A sum of squares for a Heisenberg magnet on a graph of five sites and seven bonds

Site i has spin sᵢ and spin vector Sᵢ (ħ = 1). Enclose the lowest eigenvalue E₀ of
  (a) H = 2S₁·S₂ + 2S₁·S₃ + 2S₁·S₄ + 3S₂·S₃ + 2S₂·S₄ + 2S₃·S₄ + 2S₄·S₅, with all spins 1/2
  (b) H = S₁·S₂ + S₁·S₃ + 3S₁·S₄ + S₂·S₃ + 3S₂·S₄ + 3S₃·S₄ + S₄·S₅, with all spins 1/2

Bounds are rounded outwards (lower ones down, upper ones up). Percentages come from the rounded numbers as printed.

(a) The aim is to write the energy as a constant plus squares A†A, whose means cannot be negative. Write [i j] for 4Sᵢ·Sⱼ. For spins ½, [i j]² = 3 − 2[i j] and [i j][j k] + [j k][i j] = 2[i k]. H is unchanged by the site permutation (2 3). Average the ground state over the group that this generates, and write ≃ between operators that then have equal means. Let K = 4H ≃ 4[1 2] + 2[1 4] + 3[2 3] + 4[2 4] + 2[4 5], and take
  A₁ = [2 5] + [3 5]
    A₁² = 6 − 2[2 5] + 2[2 3] − 2[3 5] ≃ 6 − 4[2 5] + 2[2 3]
  A₂ = 4 + [1 4] + [2 4] + [3 4] + [4 5]
    A₂² = 28 + 6[1 4] + 6[2 4] + 6[3 4] + 6[4 5] + 2[1 2] + 2[1 3] + 2[1 5] + 2[2 3] + 2[2 5] + 2[3 5] ≃ 28 + 6[1 4] + 12[2 4] + 6[4 5] + 4[1 2] + 2[1 5] + 2[2 3] + 4[2 5]
  A₃ = 3 + [1 2] + [1 3] + [2 3]
    A₃² = 18 + 6[1 2] + 6[1 3] + 6[2 3] ≃ 18 + 12[1 2] + 6[2 3]
Let W = 3A₁² + 3A₂² + 2A₃², and compare it with the energy term by term:
operator | coefficient in W | in 9K
[1 2] | 3·4 + 2·12 = 36 | 36
[1 4] | 3·6 = 18 | 18
[2 3] | 3·2 + 3·2 + 2·6 = 24 | 27
[2 4] | 3·12 = 36 | 36
[4 5] | 3·6 = 18 | 18
[2 5] | 3·(−4) + 3·4 = 0 | 0
[1 5] | 3·2 = 6 | 0
1 | 3·6 + 3·28 + 2·18 = 138 | 0
So 9K ≃ W − 138 + 3[2 3] − 6[1 5]. As ⟨W⟩ ≥ 0 and each bracket is −3 or 1, 4E₀ ≥ (−138 − 9 − 6)/9 = −17.

For an upper bound, take the state with
  S₁ + S₅ (spin 1) and S₄ coupled to spin 1/2 up, with scalar product −1 and ⟨S₁ᶻ⟩ = ⟨S₅ᶻ⟩ = 1/3, ⟨S₄ᶻ⟩ = −1/6
  the singlet S₂·S₃ = −3/4
In a group of sites at its largest spin p, Sᵢ acts as sᵢ/p times the group's spin, and an inner bond gives sᵢsⱼ. The moments follow from a rule: if spins p and q are coupled to total spin S with Sᶻ = S, the first has the mean z component [S(S+1) + p(p+1) − q(q+1)]/(2S + 2). A bond between separate factors of the state gives ⟨Sᵢᶻ⟩⟨Sⱼᶻ⟩. This gives ⟨H⟩ = 2·(−1/2) + 3·(−3/4) + 2·(−1/2) = −17/4 = −4.25. The bounds meet, so E₀ = −17/4 = −4.25.

(b) H is unchanged by the site permutations (1 2 3) and (1 2). Average the ground state over the group that these generate, and write ≃ between operators that then have equal means. Let K = 4H ≃ 3[1 2] + 9[1 4] + [4 5], and take
  A₁ = 3 + [1 2] + [2 4] − [2 5]
    A₁² = 18 + 4[1 2] + 4[2 4] − 8[2 5] + 2[1 4] − 2[1 5] − 2[4 5] ≃ 18 + 4[1 2] + 6[1 4] − 10[1 5] − 2[4 5]
  A₂ = 25 + 6[1 4] + 6[2 4] + 6[3 4] + 2[4 5]
    A₂² = 961 + 228[1 4] + 228[2 4] + 228[3 4] + 92[4 5] + 72[1 2] + 72[1 3] + 24[1 5] + 72[2 3] + 24[2 5] + 24[3 5] ≃ 961 + 684[1 4] + 92[4 5] + 216[1 2] + 72[1 5]
Let W = 6A₁² + A₂²:
operator | in W | in 80K
[1 2] | 6·4 + 216 = 240 | 240
[1 4] | 6·6 + 684 = 720 | 720
[4 5] | 6·(−2) + 92 = 80 | 80
[1 5] | 6·(−10) + 72 = 12 | 0
1 | 6·18 + 961 = 1069 | 0
So 80K ≃ W − 1069 − 12[1 5]. Thus 4E₀ ≥ (−1069 − 12)/80 = −13.5125.

For an upper bound, take the state with
  S₁ + S₂ + S₃ (spin 3/2) and S₄ coupled to spin 1 up, with scalar product −5/4 and ⟨S₁ᶻ⟩ = ⟨S₂ᶻ⟩ = ⟨S₃ᶻ⟩ = 5/12, ⟨S₄ᶻ⟩ = −1/4
  S₅ᶻ = 1/2
This gives ⟨H⟩ = 1/4 + 1/4 + 3·(−5/12) + 1/4 + 3·(−5/12) + 3·(−5/12) + (−1/4)·(1/2) = −25/8 = −3.125.

Hence −3.3782 ≤ E₀ ≤ −3.125, a gap of 8.1% of the trial energy's depth below the spectrum's mean (at 0). Numerically (uncertified) E₀ ≈ −3.1655, so the lower bound has 84% of the slack.